A moment bootstrap for the ionic t–V model on the triangular necklace at n = 1/2

Spinless fermions move on an infinite one-dimensional lattice with sites A, B and C in each cell. Each cell's bonds, with the far end's cell offset in brackets, are of three types:
  α (in triangles): A–B, A–C
  β (in triangles): B–C
  γ (backbone): A–A(1)
Coordination numbers are 4 for A, and 2 for B and C.

  H = Σ_bonds [−t T_ij + V q_i q_j] + Σ_sites ε q_i,

with T_ij = c†_i c_j + h.c. and q_i = n_i − ½. Here t = 1 and V = 6; ε = −0.5 on A; ε = 0.5 on B and C. There are n = 1/2 fermions per site, or 3/2 per cell, and e is the ground-state energy per site. Which families of operators raise the lower bound on e most?

Bounds on e are rounded outwards (lower ones down, upper ones up). Gaps and percentages come from the rounded bounds.

For any operators O_a, the matrix ⟨O_a† O_b⟩ is positive semidefinite. The expectation values (moments) of a ground state averaged over the symmetries of H obey this. So the least energy of all symmetric moments that do, and that have the given density, is a lower bound, which a sum of squares certifies. Sites are named by position, so B1 is site B of cell 1. The equations of motion
  [c(A1), H] = −[c(A0) + c(B1) + c(C1) + c(A2)] − 0.5 c(A1) + 6 [q(A0) + q(B1) + q(C1) + q(A2)] c(A1),
  [c(B0), H] = −[c(A0) + c(C0)] + 0.5 c(B0) + 6 [q(A0) + q(C0)] c(B0)
suggest which O to try.

Positive density matrices on single bonds, kept throughout, give e ≥ −3.3334. At that optimum the amplitudes g = ⟨c†_i c_j⟩ around site A have Σg² = 4 × 0.500² ≈ 1.000, above Pauli's limit ⟨n⟩(1 − ⟨n⟩) = 0.500 × 0.500 ≈ 0.250. Operators are taken from windows: those of radius 0 to 7, counted in bonds, around the site B0 hold 1, 3, 5, 11, 17, 23, 29 and 35 sites. Taking as O every c_i and c†_i in the largest window gives −2.6522. With windows of radius 0, 1, 2, 3, 5 and 7 this bound is −3.3334, −2.8334, −2.6899, −2.6625, −2.6538 and −2.6522.

Upper bounds come from trial states. Uncorrelated sites, filled at random so as to minimize just the on-site terms, have energy −1/24. A Hartree–Fock state in a doubled cell (densities that differ by up to 0.85 on equivalent sites) gives e ≤ −1.4387. A matrix-product state of bond dimension 16 gives e ≤ −1.4423. A gap is the distance from a lower bound to −1.4423, relative to the energy −1/24 + 1.4423 ≈ 1.4006 gained over the uncorrelated sites.

Each round now tries every remaining family and keeps the best. One-site operators fill the window of radius 7, and the others that of radius 6, which has 37 bonds. Here a pair i, j is a bond; a triple i, j, k is any three connected sites; l is two bonds from i. Adjoints are included. The 6-site ρ is the density matrix of the sites A0 B0 C0 A1 B1 C1. A ground state also has ⟨[H, O]⟩ = 0, which is tried for number-conserving O of low degree whose equation needs no new moments. Trials above a size limit were skipped. Each entry is the rise of the rounded lower bound, in percent of the distance 1.2099 from −2.6522 to the upper bound, and 0 stands for anything under 0.05.
family | new moments at first | round 1 | round 2 | round 3 | round 4
{n_i, c†_i c_j} | 218 | 82.8 | 1.0 | kept | kept
c_i c_j | 52 | 36.2 | 0 | 0 | 0
q_i c_j | 300 | 96.8 | kept | kept | kept
c†_i c_j c_k | 967 | 0 | not tried | not tried | not tried
q_i q_j c_k | 1050 | 93.6 | not tried | not tried | not tried
c_i c_j c_k | 127 | 82.7 | 0.1 | 0.3 | 0.3
c†_i c_l | 146 | 0 | 0 | 0.6 | kept
c_i c_l | 78 | 0 | 0 | 0 | 0
6-site ρ | 144 | 87.6 | 0.1 | 0.4 | 0.3
⟨[H, O]⟩ = 0 | 0 | no equations | 0.6 | 0.2 | 0.1
Once {n_i, c†_i c_j} is in, the gain from c†_i c_l grows from 0% to 0.6%. Once q_i c_j is in, the gain from ⟨[H, O]⟩ = 0 grows from 0% to 0.6%. Most of what 6-site ρ offered in round 1 is also supplied by q_i c_j. Most of what c_i c_j c_k offered in round 1 is also supplied by q_i c_j.

In the ladder each row adds to those above it. The last columns are some uncertified means at one optimum. Sums and limits use their unrounded values.
added | moments | largest matrix | seconds for this solve alone | lower bound | gap | T_ij on α | q_i q_j on α | T_ij on β | T_ij on γ | q_i q_j on γ | Σg² | Pauli's limit
bonds only | 8 | 2 | <0.1 | −3.3334 | 135% | 1.000 | −0.250 | 1.000 | 1.000 | −0.250 | 1.000 | 0.250
c_i | 50 | 35 | <0.1 | −2.6522 | 86% | 0.312 | −0.250 | 0.796 | 0.537 | −0.250 | 0.193 | 0.250
q_i c_j | 350 | 109 | 0.7 | −1.4816 | 2.8% | 0.203 | −0.015 | 0.934 | 0.379 | −0.197 | 0.093 | 0.249
{n_i, c†_i c_j} | 559 | 110 | 1 | −1.4695 | 1.9% | 0.182 | −0.015 | 0.916 | 0.416 | −0.191 | 0.103 | 0.249
c†_i c_l | 924 | 200 | 4 | −1.4620 | 1.4% | 0.176 | −0.015 | 0.914 | 0.390 | −0.194 | 0.092 | 0.249
6-site ρ | 1020 | 200 | 4 | −1.4582 | 1.1% | 0.158 | −0.008 | 0.968 | 0.385 | −0.195 | 0.087 | 0.249

From the bound −1.4582 after round 4, leaving out {n_i, c†_i c_j} costs 0.0217; c†_i c_l costs 0.0068; 6-site ρ costs 0.0038; c_i costs 0.0025; q_i c_j costs 0.0025.

The gap 0.0159 of the best bound splits among the terms of H by the difference of their uncertified means:
term | coefficient per site | mean in the bound | in the best trial state | part of the gap
q_i on A | −1/6 | 0.03163 | 0.02680 | 0.00081
q_i on B and C | 1/3 | −0.01582 | −0.01340 | 0.00081
T_ij on α bonds | −2/3 | 0.15848 | 0.15542 | 0.00204
q_i q_j on α bonds | 4 | −0.00795 | −0.00668 | 0.00508
T_ij on β bonds | −1/3 | 0.96809 | 0.97320 | −0.00170
q_i q_j on β bonds | 2 | −0.23409 | −0.23660 | −0.00502
T_ij on γ bonds | −1/3 | 0.38514 | 0.32723 | 0.01930
q_i q_j on γ bonds | 2 | −0.19546 | −0.19819 | −0.00546
These approximate parts add up to 0.01586.

Result: −1.4582 ≤ e ≤ −1.4423, a gap of 1.1%.